The monomer–dimer gas on the diamond lattice with second neighbours

The infinite diamond lattice with second neighbours has sites A and B in each cell (r₁,r₂,r₃). With a bare letter meaning cell 0, the bonds of type 1 are the translates of A–B, A–B(−1,0,0), A–B(0,−1,0) and A–B(0,0,−1); those of type 2 are the translates of A–A(1,0,0), A–A(0,1,0), A–A(0,0,1), A–A(1,−1,0), A–A(1,0,−1), A–A(0,1,−1), B–B(1,0,0), B–B(0,1,0), B–B(0,0,1), B–B(1,−1,0), B–B(1,0,−1) and B–B(0,1,−1). Dimers cover bonds, no two sharing a site, with activity 3z on type 1 and z on type 2, where z = 1. Bound the pressure p = lim (ln Z)/N per site.

Bounds are rounded outwards (lower ones down, upper ones up), and the gaps between them come from the printed numbers.

By Heilmann–Lieb the matching polynomial's roots are real, with squares x ≤ 4×23 = 92, as a path continues along bonds of total weight at most 23. So p is the mean of g(x) = ½ ln(1 + x), whose derivatives alternate in sign. By Godsil, ⟨xᵏ⟩ counts closed walks of length 2k on the tree of self-avoiding paths, each outward step weighted by its activity over z.

From any site, the paths of 1, 2, … steps weigh 24, 528, 11268, 237396, and the closed walks of 2, 4, … steps 24, 24² + 4×3×21 + 12×23 = 1104, 24³ + 2×24×528 + 4×3×21² + 12×23² + 11268 = 62076, then 3855624 and 254174304.
With 28 rings of 3 bonds per cell, of total weight 124, the mean first departs from that on the tree of all non-reversing paths at k = 3: 62448 − 6×124/2 = 62076.

For k = 0, 1, …, the moments mₖ = ⟨xᵏ⟩ begin 1, 24, 1104, 62076, 3855624, 254174304, 17433387852. The means of (92 − x)xᵏ begin 68, 1104, 39492, 1855368, 100543104, 5950648116.

A Gauss, Radau or Lobatto rule replaces the spectrum by a few weighted nodes with the same moments up to order K, fixing none, one or both ends of x's range as nodes. The others are the roots of a polynomial that is orthogonal under the weight which vanishes at those ends. The rule integrates a Hermite interpolant of g, whose remainder has one sign, so rules with a node at 0 give lower bounds and the others upper bounds.
K = 1: Lobatto gives (17/23) g(0) + (6/23) g(92), so p ≥ 0.591.
   Gauss gives g(24), so p ≤ 1.610.
K = 2: Radau gives (11/23) g(0) + (12/23) g(46), so p ≥ 1.004.
   Radau gives (289/322) g(276/17) + (33/322) g(92) ≈ 1.278 + 0.232, so p ≤ 1.510.
K = 3: Lobatto gives 0.40367 g(0) + 0.54888 g(3291/92) + 0.047454 g(92) ≈ 0 + 0.9893 + 0.1075, so p ≥ 1.096.
   Gauss, from the roots of 44x² − 2965x + 22584, gives 0.6943 g(8.754) + 0.3057 g(58.63) ≈ 0.791 + 0.625, so p ≤ 1.416.
K = 4: Radau, from the roots of 1882x² − 166688x + 2799855, gives 0.3133 g(0) + 0.4907 g(22.53) + 0.1960 g(66.04) ≈ 0 + 0.775 + 0.412, so p ≥ 1.187.
   Radau, from the roots of 10185x² − 573374x + 3393807, gives 0.62036 g(6.7215) + 0.35584 g(49.574) + 0.02380 g(92) ≈ 0.63401 + 0.69806 + 0.05394, so p ≤ 1.387.

Gaps are relative to the last row's midpoint, p ≈ 1.29.
K | p ≥ | p ≤ | gap/p
5 | 1.215 | 1.353 | 11%
6 | 1.246 | 1.340 | 7.3%
These rules and 6 exact moments took 1 s. The Mayer series begins 12 − 276 + 10346 − 481953 ≈ −471871, with growing terms. Over a range of z, K = 6 gives:
z | p ≥ | p ≤
1/4 | 0.764 | 0.784
1/2 | 0.998 | 1.046
1 | 1.246 | 1.340
2 | 1.503 | 1.657
4 | 1.764 | 1.987
10 | 2.113 | 2.435

The covered share of the sites is ρ = ⟨zx/(1 + zx)⟩. Its derivatives in x alternate too, and the rules without the top node are Padé approximants. These are the first few.
ρ ≤ 24z/(1 + 24z) = 0.9600
ρ ≥ 24z/(1 + 46z) ≥ 0.5106
ρ ≤ (1056z + 22584z²)/(44 + 2965z + 22584z²) ≤ 0.9237
ρ ≥ (45168z + 1922784z²)/(1882 + 166688z + 2799855z²) ≥ 0.6629
K = 6 gives 0.73 ≤ ρ ≤ 0.89. The Bethe approximation, which ignores rings, gives p ≈ 1.2978, and that is not excluded by the bounds.